Ground-state bootstrap of a Kerr oscillator and one linear mode with one-photon driving

Bosonic modes a and b have, with no cut-off on the number of quanta,
  H = a†²a² − 2a†a + 4b†b − (b† + b) − 2(a†b + b†a).
Bound its lowest eigenvalue E₀ on both sides.

Bounds, including derived ones, are rounded outwards (lower ones down, upper ones up). Widths and growth factors come from the printed numbers, and keep two significant digits.

Means are taken in a ground state, averaged over complex conjugation, so they are real. The equations of motion are
  [a, H] = 2a†a² − 2a − 2b
  [b, H] = −2a + 4b − 1
Stationarity, ⟨[O, H]⟩ = 0, gives
  O = a: 2⟨a†a²⟩ − 2⟨a⟩ − 2⟨b⟩ = 0
  O = b: −2⟨a⟩ + 4⟨b⟩ − 1 = 0
  O = a²: 4⟨a†a³⟩ − 2⟨a²⟩ − 4⟨ab⟩ = 0
  O = a†b: −2⟨a†b†a²⟩ − 2⟨a†a⟩ + 6⟨b†a⟩ + 2⟨b†b⟩ − ⟨a⟩ = 0
  O = ab: 2⟨a†a²b⟩ − 2⟨a²⟩ + 2⟨ab⟩ − 2⟨b²⟩ − ⟨a⟩ = 0
No operator lowers the ground energy, so ⟨O†[H, O]⟩ ≥ 0:
  O = a: −2⟨a†²a²⟩ + 2⟨a†a⟩ + 2⟨b†a⟩ ≥ 0
  O = a†: 2⟨a†²a²⟩ + 2⟨a†a⟩ − 2⟨b†a⟩ − 2 ≥ 0
  O = b: 2⟨b†a⟩ − 4⟨b†b⟩ + ⟨b⟩ ≥ 0
  O = b†: −2⟨b†a⟩ + 4⟨b†b⟩ − ⟨b⟩ + 4 ≥ 0
  O = a†a: 2⟨b†a⟩ ≥ 0
  O = a†b: 2⟨a†²b†a²b⟩ + 2⟨a†b†a²⟩ − 2⟨a†b†ab⟩ − 2⟨b†²ab⟩ + ⟨a†ab⟩ + 2⟨b†a⟩ − 6⟨b†b⟩ + ⟨b⟩ ≥ 0

For a short certificate, H equals −5 + v†Gv, where the positive pivots of G's Gaussian elimination show that it is a sum of squares:
  v = (b, a†a, b†, a, a†, 1), G = [3.90069, −0.3031, 0, −1.902, −0.0688, −0.324; −0.3031, 1, 0.3031, 0.3315, −0.3315, −2.075; 0, 0.3031, 0.09931, 0.0688, −0.098, −0.676; −1.902, 0.3315, 0.0688, 1.0137, 0, −0.3387; −0.0688, −0.3315, −0.098, 0, 0.1363, 0.6702; −0.324, −2.075, −0.676, −0.3387, 0.6702, 4.76439], pivots ≈ 3.9, 0.98, 0.0052, 0.025, 0.0017, 0.019
So E₀ ≥ −5.

By themselves, squares O†O with O above weight 2 add nothing, since their leading terms can't cancel. They count in the rows that impose both ⟨O†O⟩ ≥ 0 and ⟨O†[H, O]⟩ ≥ 0. The weights are 1 for a and 2 for b. The table has the least and greatest ⟨H⟩ that the constraints allow, for all O up to a weight, from exactly checked semidefinite duals. The width between them is relative to 1.05, the best upper bound's gain over the best coherent state, whose energy is about −3.764.

constraints | free moments | lower | upper | width | seconds
squares only | 16 | −4.917 | none | — | 0.02
both, weight 2 | 14 | −4.917 | −1.565 | 3.2 | 0.04
both, weight 3 | 33 | −4.8140 | −4.399 | 0.40 | 0.1
both, weight 4 | 60 | −4.8122584 | −4.81211 | 1.4×10⁻⁴ | 0.6
both, weight 5 | 102 | −4.81225631 | −4.81225630 | 9.5×10⁻⁹ | 5

A trial state with 30 oscillator states a mode gives E₀ ≤ −4.81225630. With constraints left out at weight 4, each bound's distance from the opposite end of the best interval, [−4.81225631, −4.81225630], grows by the factor in brackets:

restriction | lower | upper
O above weight 2 only annihilates | −4.862 (×24000) | −2.413 (×16000)
O above weight 2 has at most one creation operator | −4.81248 (×110) | −4.704 (×740)
no O above weight 2 mixes modes | −4.826 (×6500) | −4.488 (×2200)
⟨O†[H, O]⟩ ≥ 0 only to weight 3, stationarity kept | −4.81317 (×440) | −4.686 (×860)
⟨O†O⟩ only to weight 3 | −4.81315 (×430) | −4.783 (×200)

With ⟨H⟩ at most the trial state's energy, the constraints bound other means, beside uncertified values.

mean of | certified at weight 4 | an optimum with squares only
a†a | [2.05292, 2.05294] | 2.07
b†b | [0.80379, 0.80382] | 0.81
a†²a² | [2.74125, 2.74133] | 2.64
a† + a | [2.40392, 2.40396] | 2.20
a†² + a² | [1.76367, 1.76371] | 1.30
a†b + b†a | [2.48044, 2.48049] | 2.52
a†b† + ab | [1.62159, 1.62163] | 1.39
a†b†ab | [1.36137, 1.36141] | not fixed

The best coherent state, rounded to a = 1.3 and b = 0.9, gives E₀ ≤ −3.763. On the Fock states |1, 1⟩, |2, 0⟩, |2, 1⟩, |3, 0⟩, |3, 1⟩,
  H = [2, −2√2, 0, 0, 0; −2√2, −2, −1, 0, 0; 0, −1, 2, −2√3, 0; 0, 0, −2√3, 0, −1; 0, 0, 0, −1, 4],
and the vector (0.49, 1, 0.4, 0.38, 0.05) gives E₀ ≤ −3.78. The ratio ⟨a†²a²⟩/⟨a†a⟩² is in [0.6504, 0.6505], so the number distribution is narrower than Poisson's. The covariance of a†a and b†b is negative, in [−0.28883, −0.28870].